Onsager's lower bound for Xe⁴⁸⁺

Xe⁴⁸⁺ (carbon-like xenon) has 6 electrons and a fixed nucleus, with H = Σᵢ(−½∇ᵢ² − 54/rᵢ) + W (continuum, nonrelativistic, atomic units), where W sums 1/rᵢⱼ over 15 pairs. Bound its lowest energy E by replacing W with a one-electron potential.

Bounds are rounded outwards (lower ones down, upper ones up). Gaps and percentages come from the printed numbers.

The Hartree–Fock determinant 1s² 2s² 2p² ³P gives E ≤ −4200.9. Its repulsion, 170.0, is a spherical Hartree energy of 228.4 less X = 58.4 for exchange and self-interaction. Dropping W leaves hydrogenic shells with 2 and 4 electrons, so E ≥ −54²(2/2 + 4/8) = −4374.0.

Smear each electron into a unit cloud ∝ exp(−|x − xᵢ|²/s²). By Newton's theorem two clouds repel by at most 1/rᵢⱼ, and the 6 clouds minus any screening charge σ have positive Coulomb energy, a square that we drop. If σ is a sum of Gaussians with charges q and radii a,

W ≥ Σᵢu(rᵢ) − D,  u(r) = Σq erf(r/√(a² + s²))/r − 1/(√(2π)s),  D = ΣΣqq′/√(π(a² + a′²)).

The electrons are now independent, so E is at least the sum of the 6 lowest levels of −½∇² − 54/r + u, less D. One Gaussian, with q = 5.74, a = 0.077 and s = 0.044, makes u = 5.74 erf(r/√0.007865)/r − 1/(0.044√(2π)) and D = 5.74²/(0.077√(2π)) ≤ 170.71. Sturm counts bound the levels from below, per electron: 1s² −1396.96, 2s² −325.39, 2p² −320.28, so E ≥ −4085.26 − 170.71 ≥ −4256.0.

Mean radii run from 0.028 to 0.12, so let each electron take, at each r, the allowed s that makes u largest. Each row refits the parameters (the first four rows start from the later ones), and its gap is measured from −4200.9.

Gaussians in σ | total charge | allowed widths | E ≥ | gap | gap/X | seconds
1 | 5.74 | 0.044 | −4256.0 | 55.1 | 0.943 | 0.5
3 | 6 | 0.042 | −4255.1 | 54.2 | 0.928 | 0.4
3 | 6.02 | 0.028, 0.059 | −4247.3 | 46.4 | 0.795 | 0.6
3 | 6.01 | 0.025, 0.044, 0.072 | −4245.4 | 44.5 | 0.762 | 0.4
1 | 5.38 | all | −4248.2 | 47.3 | 0.810 | 0.3
2 | 5.98 | all | −4243.6 | 42.7 | 0.731 | 0.4
3 | 5.99 | all | −4243.5 | 42.6 | 0.729 | 1

Of the first row's gap, more Gaussians alone remove 1.6%, free widths alone 14%, and both 23%.

With the single width 0.042, (q, a) = (1.3, 0.044), (1.82, 0.075), (2.88, 0.11) gives D ≤ 173.82 and, per electron, the lower bounds 1s² −1395.44, 2s² −325.16, 2p² −320.03, so E ≥ −4081.26 − 173.82 ≥ −4255.1.

The last row's (q, a) = (1.49, 0.028), (1.91, 0.066), (2.59, 0.13) gives D ≤ 190.10 (the unrounded sum of self-energies near 31.6, 22.1, 20.6 and cross terms near 44.8, 32.7, 38.3). At a few radii, with one term for each Gaussian and the smeared electron's self-energy last, adding the terms as rounded:

r | best s | u(r) | screened charge 54 − ru
0.02 | 0.023 | 42.1 + 30.0 + 22.0 − 17.3 = 76.8 | 52.5
0.05 | 0.034 | 26.6 + 25.2 + 20.8 − 11.7 = 60.9 | 51.0
0.1 | 0.058 | 14.5 + 17.0 + 17.6 − 6.9 = 42.2 | 49.8
0.2 | 0.11 | 7.4 + 9.3 + 11.7 − 3.6 = 24.8 | 49.0

Its lowest levels, beside those of the bare nucleus:

subshell | electrons | −54²/2n² | level ≥ | running sum
1s | 2 | −1458 | −1385.66 | −2771.32
2s | 2 | −365 | −322.98 | −3417.28
2p | 2 | −365 | −318.05 | −4053.38

So E ≥ −4053.38 − 190.10 ≥ −4243.5, and the gap of 42.6 is 1.0% of the upper bound's size and 25% of the repulsion. Deleting each Gaussian in turn, without refitting, costs 24, 21 and 20.

Evaluating each step in the determinant splits the gap (uncertified):

source | first row | last row
smearing | 33.60 | 22.20
square: clouds about their spherical mean | 20.30 | 20.16
square: that mean minus σ | 0.85 | 0.01
the rest: orbital relaxation, mesh and rounding | 0.35 | 0.23

The hole energy, u minus the potential of σ, stands in for exchange. Per electron:

orbital | ⟨r⟩ | s there | exchange | hole energy | ratio
1s | 0.028 | 0.025 | −17.7 | −25.4 | 1.4
2s | 0.12 | 0.068 | −5.23 | −10.1 | 1.9
2p | 0.097 | 0.056 | −6.30 | −11.6 | 1.8

Summed over the determinant's electrons, hole energies overshoot exchange by 15 and 20 in shells n = 1 and 2. The gap is 13% of the 2p orbital's binding energy, 316.